Certified correlations of a spin-(5/2, ½, 1, ½) Heisenberg strip with four sites and one pentagon per cell

Each cell n ∈ ℤ has spins aₙ, bₙ, cₙ and dₙ of lengths 5/2, ½, 1 and ½ (ħ = 1), and

H = Σₙ [aₙ·bₙ + dₙ·aₙ₊₁ − aₙ·aₙ₊₁ + bₙ·cₙ + cₙ·dₙ].

Bound the mean of O = aₙ·dₙ, averaged over n, in every ground state, and then other correlations.

Bounds, including those on probabilities, are rounded outwards (lower ones down, upper ones up). Widths and probabilities come from the printed bounds.

The spectrum of O runs from −1.75 to 1.25. A matrix-product state of bond dimension χ = 48 has energy at most U = −10.3839 per cell. A ground state of H is a trial state for H + tΣₙO, so if that operator's energy is at least L(t), then t⟨O⟩ ≥ L(t) − U.

For t = 1, that operator is the sum of the translates of

K = a₁·b₁ + d₁·a₂ − a₁·a₂ + b₁·c₁ + c₁·d₁ + a₁·d₁.

The lowest sectors of K begin at −9.850 for total spin 3, −10.927 for 4 and −11.893 for 5. So ⟨O⟩ ≥ (−11.893 + 10.3839)/1 ≥ −1.510.

For t = −1, take

K = a₁·b₁ + d₁·a₂ − a₁·a₂ + b₁·c₁ + c₁·d₁ − a₁·d₁.

The lowest sectors of K begin at −8.818 for total spin 4, −9.582 for 5 and −7.906 for 6. So ⟨O⟩ ≤ (−9.582 + 10.3839)/(−1) ≤ −0.801.

Averaged over translations, any state's density matrix on the consecutive sites a₁, b₁, c₁, d₁, a₂, b₂, c₂, d₂ (written a₁…d₂) has equal marginals on its first and last four spins. Minimizing the energy over all such matrices, at round values of t picked with hindsight from the optimization below, gives:

t | L(t) | ⟨O⟩
−1 | −9.505 | ≤ −0.878
−0.5 | −9.920 | ≤ −0.927
−0.2 | −10.2464 | ≤ −0.687
0.5 | −11.144 | ≥ −1.521
1 | −11.855 | ≥ −1.472
2 | −13.361 | ≥ −1.489

With t optimized for each side (in places only coarsely), and shown rounded, the interval closes as follows. Each row rests on separate certificates, which are not printed. Widths are fractions of the operator's spectral range.

best cluster tried of each length, by L(0) | L(0) | best t found (lower, upper) | ⟨O⟩ | width | time
a₁…a₂ | −10.543 | 1.46, −0.806 | −1.502 to −0.829 | 22% | 0.9 s
a₁…b₂ | −10.541 | 1.34, −0.72826 | −1.501 to −0.836 | 22% | 0.4 s
a₁…c₂ | −10.507 | 1.06, −0.66 | −1.471 to −0.891 | 19% | 0.7 s
a₁…d₂ | −10.487 | 1.11, −0.615 | −1.470 to −0.937 | 18% | 3 s

Without any U, a₁…d₂ allows −1.75 to 1.25; with U = −9.74999 (χ = 1), −1.687 to −0.288; with U = −10.312 (χ = 2), −1.522 to −0.833; with U = −10.372 (χ = 4), −1.480 to −0.918.

The same method bounds other means. The last two columns, from the density matrix that gives L(0) and from the trial state, are uncertified.

operator | spectral range | proved on a₁…d₂ | width | at L(0) | trial state
aₙ·bₙ | 3 | −1.635 to −1.178 | 15% | −1.459 | −1.434
aₙ·aₙ₊₁ | 15 | 5.970 to 6.25 | 1.9% | 6.179 | 6.120
bₙ·cₙ | 1.5 | −0.857 to −0.462 | 26% | −0.682 | −0.698
aₙ·cₙ | 6 | 2.061 to 2.499 | 7.3% | 2.417 | 2.396
bₙ·dₙ | 1 | 0.196 to 0.25 | 5.4% | 0.239 | 0.238
dₙ·bₙ₊₁ | 1 | 0.140 to 0.25 | 11% | 0.222 | 0.220
aₙ·dₙ | 3 | −1.470 to −0.937 | 18% | −1.239 | −1.189
cₙ·bₙ₊₁ | 1.5 | −0.662 to −0.174 | 33% | −0.430 | −0.427
bₙ·bₙ₊₁ | 1 | 0.097 to 0.25 | 15% | 0.217 | 0.206

These averages over n have consequences. The spins aₙ and bₙ add up to 2 with mean probability 80.9 to 96.2%. The spins bₙ and cₙ add up to ½ with mean probability 64.1 to 90.5%.